Barta bounds for the 7iφ level of CaH²⁰⁺ at R = 1.5

An electron in ℝ³ has H = −½Δ − 20/r_A − 1/r_B in atomic units, with A and B fixed 1.5 apart. With ξ = (r_A+r_B)/1.5 and η = (r_B−r_A)/1.5, 7iφ is ρ³e^(3iφ)f(ξ)g(η), in cylindrical ρ and φ, where f has no node and g has 3 nodes. We enclose its energy E without any integral.

Bounds are rounded outwards (lower ones down, upper ones up). Gaps come from the printed bounds.

For E = −(8/9)p², 2r_Ar_B(H−E) acts on fg as the sum of
X = −(ξ²−1)∂² − 8ξ∂ + p²(ξ²−1) − 31.5ξ and Y = −(1−η²)∂² + 8η∂ + p²(1−η²) − 28.5η.
X's lowest eigenvalue α and Y's fourth β grow with p and cancel at 7iφ, so α + β ≥ 0 at some p proves E ≥ −(8/9)p². Barta's inequality, applied between the nodes, keeps them within the ranges of Xf/f and Yg/g for trial functions with the right numbers of nodes. These ratios have poles unless Xf and Yg vanish at the nodes.

From below, take p = 2.6, t = (ξ−1)/(ξ+1) in [0,1), and f = (ξ+1)^(2.06) e^(−2.6ξ). Then Xf/f has the term (5.2×6.06 − 31.5)ξ ≥ 0.012, and the rest is −18.952 − 10.424t, which runs from −18.952 at t = 0 to −29.376 at 1. Adding the ξ term's 0.012, α ≥ −29.37.
Put g = (η+0.22)(η−0.32)(η−0.71)exp(∫v dη) with v ≈ 2.087 + 0.293η − 0.410η², which makes Yg vanish at −0.22, 0.32 and 0.71. Then Yg/g = 6.76 − 28.5η − 6.76η² − (1−η²)(4.647 + 0.401η − 1.627η² − 0.240η³ + 0.168η⁴) + 8η(2.087 + 0.293η − 0.410η²) − (−32.360 − 14.919η − 1.092η² + 2.462η³), the last bracket coming from differentiating the factor (η+0.22)(η−0.32)(η−0.71). That is
34.474 + 2.711η + 2.947η² − 5.104η³ − 1.795η⁴ − 0.240η⁵ + 0.168η⁶,
whose turning and end values are 38.427 at η = −1, 34.047 at −0.28, 35.835 at 0.55 and 33.160 at 1. So β ≥ 33.16, α + β ≥ 3.79, and E ≥ −(8/9)(2.6)² ≥ −6.01. Here and below, coefficients are shown rounded, but each step and value uses the exact ones.

From above, take p = 1.5, and f = (ξ+1)^(6.5) e^(−1.5ξ). Then Xf/f has the term (3×10.5 − 31.5)ξ = 0, and the rest is −45.5 − 61.75t, which runs from −45.500 at t = 0 to −107.250 at 1. So α ≤ −45.50.
Put g = (η+0.22)(η−0.31)(η−0.7)exp(∫v dη) with v = ℓ + (η+0.22)(η−0.31)(η−0.7)(−0.01), where ℓ ≈ 2.089 + 0.053η − 0.586η² has the least degree that makes Yg vanish at −0.22, 0.31 and 0.7. Then Yg/g = 2.25 − 28.5η − 2.25η² − (1−η²)(4.415 − 0.934η − 2.440η² − 0.103η³ + 0.333η⁴ + 0.012η⁵ + 0.0001η⁶) + 8η(2.089 + 0.053η − 0.578η² − 0.01η³) − (−33.551 − 15.357η + 0.547η² + 3.482η³ + 0.06η⁴)
= 31.386 + 4.499η + 4.482η² − 8.935η³ − 2.913η⁴ − 0.115η⁵ + 0.333η⁶ + 0.012η⁷ + 0.0001η⁸,
whose turning and end values are 37.827 at η = −1, 30.656 at −0.29, 33.472 at 0.53 and 28.749 at 1. So β ≤ 37.83, α + β ≤ −7.67, and E ≤ −(8/9)(1.5)² ≤ −2.00.

At p = 2.6, β's floor 33.16 becomes 28.75 with the node −0.22 at −0.27, 9.21 with the node −0.22 at −0.17, −10.76 with the node 0.32 at 0.27, 14.74 with the node 0.32 at 0.37, −10.78 with the node 0.71 at 0.66 and −8.24 with the node 0.71 at 0.76. Without (ξ+1)^(2.06), Xf/f would fall like −10.7ξ and give no bound.

Tuning p, the nodes and the polynomials in the two exponents, of the listed degrees in t and η, gives these bounds on E. It starts from a fit to the finite-difference results below. The slack is how far the floors lie under α and β at the true p.
degrees | lower | upper | gap/(−E) | slack under α, β | time
0, 3 | −5.38 | −3.27 | 47% | 10, 0.01 | 0.2 s
0, 4 | −5.38 | −3.27 | 47% | 10, 0.0007 | 0.2 s
1, 5 | −4.52 | −4.18 | 7.5% | 0.1, 7×10⁻⁵ | 0.2 s
1, 6 | −4.52 | −4.18 | 7.5% | 0.1, 2×10⁻⁶ | 0.2 s
2, 7 | −4.5119 | −4.5023 | 0.21% | 0.03, <10⁻⁶ | 0.3 s
3, 9 | −4.5088 | −4.5066 | 0.049% | 0.001, <10⁻⁶ | 0.2 s
4, 11 | −4.50863 | −4.50850 | 0.0029% | 0.0005, <10⁻⁶ | 0.3 s

Finite differences, uncertified, give E ≈ −4.50857 and α = −β ≈ −33.85, with g vanishing at η ≈ −0.220, 0.314 and 0.708.